Two charged anyons with statistics parameter 1/3 in a trap, between two solvable couplings

Two anyons in a plane gain the phase exp(iπα), α = 1/3, on exchange, and their wavefunction vanishes at contact. They have H = ½(p₁² + p₂² + r₁² + r₂²) + V in oscillator units, with V = 1/r at distance r. E is the lowest level with relative angular momentum α and an unexcited centre of mass.

Bounds are rounded outwards (lower ones down, upper ones up), and λ's fraction of the way between the solvable couplings is rounded down. Relative errors come from the printed numbers.

Write the state as f(r) times the free r^(1/3) exp(−r²/4). On f, H = 7/3 + K + V, and means ⟨…⟩ have the weight r^(5/3) exp(−r²/2). Here Krᵏ = k rᵏ − k(k + 2/3) rᵏ⁻². With V = λ/r and ε = E − 7/3, f = Σcₖrᵏ needs k(k + 2/3)cₖ = λcₖ₋₁ + (k − 2 − ε)cₖ₋₂, with c₀ = 1.

At λ = 0, f = 1 has ε = 0.

To end at degree 1 the series needs ε = 1, and then c₁ = (3/5)λ and c₂ = −3/16 + (9/80)λ². The largest zero of c₂, λ² = 5/3, λ ≈ 1.29099, gives the nodeless ground state f ≈ 1 + 0.7746r.

ε(λ) is concave, being a minimum of linear functions, and λ = 1 lies at least 0.77459 of the way from 0 to 1.29099, so ε ≥ 0.77459 ≥ 0.774. The two exact states, used as trial states, give the tangents 1 × 0.89383 ≤ 0.8939 and 1 − 0.29099 × 0.67990 ≤ 0.8022, whose slopes are their means of 1/r. The chord can be rescaled. Give the first problem 0.25 of the relative kinetic energy and 0.147 of the trap, and the second the rest. They use 1.29099(0.75³ × 0.853)^¼ ≈ 0.9999 of λ, so ε ≥ (4/3)√(0.25 × 0.147) + (7/3)√(0.75 × 0.853) − 4/3 ≥ 0.7885.

At λ = 1 itself, take ε = 0.6, the best from a scan, and stop at degree 1, working with exact coefficients and rounding only for display:
f ≈ 1 + 0.6r
(K + V − 0.6)f ≈ 0.2400r.
Both are positive, so Barta gives ε ≥ 0.6.

⟨Krᵏ⟩ = 0 and ⟨r⟩ = μ = √2 Γ(11/6)/Γ(4/3) ≈ 1.489719 give ⟨r²⟩ = 8/3. So Barta's unrounded f has ⟨f²⟩ ≈ 3.7477, mean 0.6 + 0.197865 and variance 0.001835. The second level is 2 at λ = 0, and it rises with λ, so Temple subtracts 0.001835/(2 − 0.797865).

Against the estimate ε ≈ 0.79700689 from 14 powers:
method | ε | relative error
chord | ≥ 0.774 | 2.9%
rescaled chord | ≥ 0.7885 | 1.1%
series of degree 1 | ≥ 0.6 | 25%
Temple | ≥ 0.79633 | 0.085%
better tangent | ≤ 0.8022 | 0.65%
mean of Barta's f | ≤ 0.79787 | 0.11%
Hence 3.12966 ≤ E ≤ 3.13121.